Casimir bounds for spins 1 on a hexagonal prism

All 12 sites have spin s = 1. H = Σ J Sᵢ·Sⱼ over 18 bonds:
J = 1 on the path 1–2–…–6, the path 7–8–…–12, 1–6, 1–7, 2–8, 3–9, 4–10, 5–11, 6–12, 7–12
Bound E₀, the lowest of its 531,441 energies, by splitting H into solvable pieces.

Bounds are rounded outwards (lower ones down, upper ones up). Gaps, the slack and its shares come from the printed numbers.

If H is a sum of pieces, E₀ is at least the sum of their lowest eigenvalues. S(A) sums the spins on the sites A, so S(A)² = Σ s(s+1) + 2Σ Sᵢ·Sⱼ. Two such spins of sizes a and b, coupled to c (written a ⊗ b → c), have S(A)·S(B) = [c(c+1) − a(a+1) − b(b+1)]/2. Images are under the 24 symmetries generated by (1 2)(3 6)(4 5)(7 8)(9 12)(10 11), (1 6 5 4 3 2)(7 12 11 10 9 8) and (1 7)(2 8)(3 9)(4 10)(5 11)(6 12).

Minimizing each bond, E₀ ≥ −18×1×(1 + 1) = −36. That would need S₁·S(2,6,7) = −3×2 = −6, below its minimum −4.

A star is a site with some of its neighbours. A linear program shares the couplings among stars:
  0.5 S₁·S(2,6,7) ≥ −0.5×1×(3 + 1) = −2 [12 images]
Pairs in several pieces get their full J: 2×0.5 = 1 on 1–2, 1–7 (and pairs equivalent by symmetry). So E₀ ≥ −12×2 = −24. Bicliques such as S(1,8)·S(2,7) gain nothing.

Any state's mean energy bounds E₀ from above. A collinear state with 2, 4, 6, 7, 9, 11 down satisfies every bond and gives −18×1 = −18. In a coupled state Sᵢ acts as gᵢS(A) (projection theorem), with g = 1 at first. Joining A to B adds the energy K times the product S(A)·S(B), where K = Σ J gᵢgⱼ over the bonds between them:
  Align S(1,8,12) to 3: g = 1/3.
  Align S(4,6,11) to 3: g = 1/3.
  S(1,8,12) with S₇, 3 ⊗ 1 → 2: product (6 − 12 − 2)/2 = −4, K = 3×1×(1/3) = 1, energy −4; g scales by (12 − 4)/6 = 4/3 and −1/3.
  S(4,6,11) with S₅, 3 ⊗ 1 → 2: product (6 − 12 − 2)/2 = −4, K = 3×1×(1/3) = 1, energy −4; g scales by (12 − 4)/6 = 4/3 and −1/3.
  S(4,5,6,11) with S₉, 2 ⊗ 1 → 3: product (12 − 6 − 2)/2 = 2, K = 0, energy 0; g scales by (6 + 2)/12 = 2/3 and 1/3.
  S(4,5,6,9,11) with S₁₀, 3 ⊗ 1 → 2: product (6 − 12 − 2)/2 = −4, K = 2×1×(8/27) + 1×(1/3) = 25/27, energy −100/27; g scales by (12 − 4)/6 = 4/3 and −1/3.
  S₂ with S(4,5,6,9,10,11), 1 ⊗ 2 → 3: product (12 − 2 − 6)/2 = 2, K = 0, energy 0; g scales by (2 + 2)/12 = 1/3 and 2/3.
  S(1,7,8,12) with S(2,4,5,6,9,10,11), 2 ⊗ 3 → 1: product (2 − 6 − 12)/2 = −8, K = 2×1×(1/3)×(4/9) + 3×1×(64/243)×(4/9) + 1×(8/27)×(4/9) = 568/729, energy −4544/729; g scales by (6 − 8)/2 = −1 and 2.
  S(1,2,4…12) with S₃, 1 ⊗ 1 → 0: product (0 − 2 − 2)/2 = −2, K = 1×(2/3) + 1×(128/243) + 1×(16/27) = 434/243, energy −868/243.
So E₀ ≤ −2×4 − 100/27 − 4544/729 − 868/243 < −21.508, with S = 0.

method | certified E₀ | relative gap to −22.868
18 bonds | ≥ −36.000 | 57%
+ 48 stars | ≥ −24.000 | 5.0%
+ 6 bicliques | ≥ −24.000 | 5.0%
+ mixtures of S(A)², S(B)², S(A)·S(B) on pairs, ≤ 6 connected sites, stars or bicliques (<0.1 s) | ≥ −24.000 | 5.0%
SDP, ⟨O†O⟩ ≥ 0 for O linear in the spins (7 moments, <0.1 s) | ≥ −36.001 | 57%
SDP, O quadratic (135 moments, 0.2 s) | ≥ −23.046 | 0.78%
collinear | ≤ −18.000 | 21%
coupled | ≤ −21.508 | 5.9%
matrix-product state (80 multiplets kept, S = 0, 1 s) | ≤ −22.868 | 0

Uncertified ⟨Sᵢ·Sⱼ⟩, averaged over images, in the matrix-product state (coupled state in brackets): −1.254 (−1.196) on 1–2, −1.303 (−1.193) on 1–7. The last split's slack, −22.868 + 24 = 1.132, divides among its pieces by how far their means in that state (from unrounded correlations) exceed their minima:
piece | mean | minimum | share with images
0.5 S₁·S(2,6,7) | −1.9057 | −2 | 100%